Temple's inequality by Wick ordering in two dimensions

(a) A particle in two dimensions has H = −∇² + V with V = x⁴/4 + x²y²/10 + y⁴/2 + y² (ħ²/2m = 1). E₀ is its lowest energy. Enclose E₀ from the mean and variance of H in a Gaussian.
(b) As in (a), with V = x⁴ + x²y²/10 + y⁴/2 + y².

Bounds are rounded outwards (lower ones down, upper ones up), and energy variances are rounded up. Gaps and percentages come from the rounded numbers as printed.

(a) The ground state is unchanged by every reversal of coordinates that keeps V; let E₁ be the next such level. With V₀ = x² + y²,
  V − V₀ = (1/4)(x² + y²/5 − 2)² + (49/100)(y² + 10/49)² − 50/49
V₀'s first such excited state is the one that grows as x² times its Gaussian, at 1 + 1 + 2 + 2 = 6, so E₁ ≥ 6 − 50/49 > 49/10 = ρ. If E₁ ≥ ρ, then (H − E₀)(H − ρ) ≥ 0, so a state of mean energy η < ρ and variance σ² gives Temple's bounds η − σ²/(ρ − η) ≤ E₀ ≤ η.

If a Gaussian φ² gives x the variance α, the Wick powers :x²: = x² − α, :x³: = x³ − 3αx and :x⁴: = x⁴ − 6αx² + 3α² are orthogonal, with ⟨(:xⁿ:)²⟩ = n!αⁿ. Mixed powers are their products. In them, the constant term of Hφ/φ is η and the rest gives σ².

Take φ = e^(−x²/2 − y²), with variances (1/2, 1/4). Then
  Hφ/φ = x⁴/4 + x²y²/10 + y⁴/2 − x² − 3y² + 3
    = (1/4):x⁴: + (1/10):x²y²: + (1/2):y⁴: − (9/40):x²: − (11/5):y²: + 327/160
  σ² = (1/4)²(3/2) + (1/10)²(1/16) + (1/2)²(3/32) + (9/40)²(1/2) + (11/5)²(1/8) ≤ 0.749
with 81% of that from :y²:. So η = 327/160 and E₀ ≥ 327/160 − 0.749/(49/10 − 327/160) > 1.781.

Take φ = e^(−x²/2 − 3y²/4), with variances (1/2, 1/3). Then
  Hφ/φ = x⁴/4 + x²y²/10 + y⁴/2 − x² − 5y²/4 + 5/2
    = (1/4):x⁴: + (1/10):x²y²: + (1/2):y⁴: − (13/60):x²: − (1/5):y²: + 469/240
  σ² = (1/4)²(3/2) + (1/10)²(1/9) + (1/2)²(8/27) + (13/60)²(1/2) + (1/5)²(2/9) ≤ 0.202
with 46% of that from :x⁴:. So η = 469/240 and E₀ ≥ 469/240 − 0.202/(49/10 − 469/240) = 15839/8400 > 1.885.

So 1.885 ≤ E₀ ≤ 1.955, a gap of 3.6% of the zero-point energy. Numerically (uncertified) E₀ ≈ 1.9298. On the same scale the lower bounds 1.781 and 1.885 miss it by 7.7% and 2.3%, and the upper bounds 2.044 and 1.955 by 5.9% and 1.3%.

(b) With V₀ = 9x²/4 + 9y²/4,
  V − V₀ = (x² + y²/20 − 9/8)² + (199/400)(y² − 455/398)² − 1525/796
V₀'s first such excited state is the one that grows as x² times its Gaussian, at 3/2 + 3/2 + 3 + 3 = 9, so E₁ ≥ 9 − 1525/796 > 7 = ρ.

Take φ = e^(−x² − y²), with variances (1/4, 1/4). Then
  Hφ/φ = x⁴ + x²y²/10 + y⁴/2 − 4x² − 3y² + 4
    = :x⁴: + (1/10):x²y²: + (1/2):y⁴: − (99/40):x²: − (89/40):y²: + 203/80
  σ² = (3/32) + (1/10)²(1/64) + (1/2)²(3/32) + (99/40)²(1/8) + (89/40)²(1/8) ≤ 1.51
with 51% of that from :x²:. So η = 203/80 and E₀ ≥ 203/80 − 1.51/(7 − 203/80) = 62807/28560 > 2.199.

Take φ = e^(−3x²/4 − 3y²/4), with variances (1/3, 1/3). Then
  Hφ/φ = x⁴ + x²y²/10 + y⁴/2 − 9x²/4 − 5y²/4 + 3
    = :x⁴: + (1/10):x²y²: + (1/2):y⁴: − (13/60):x²: − (13/60):y²: + 211/90
  σ² = (8/27) + (1/10)²(4/81) + (1/2)²(8/27) + (13/60)²(2/9) + (13/60)²(2/9) ≤ 0.392
with 76% of that from :x⁴:. So η = 211/90 and E₀ ≥ 211/90 − 0.392/(7 − 211/90) > 2.260.

So 2.260 ≤ E₀ ≤ 2.345, a gap of 3.7% of the zero-point energy. Numerically (uncertified) E₀ ≈ 2.3149. On the same scale the lower bounds 2.199 and 2.260 miss it by 5.0% and 2.4%, and the upper bounds 2.538 and 2.345 by 9.6% and 1.3%.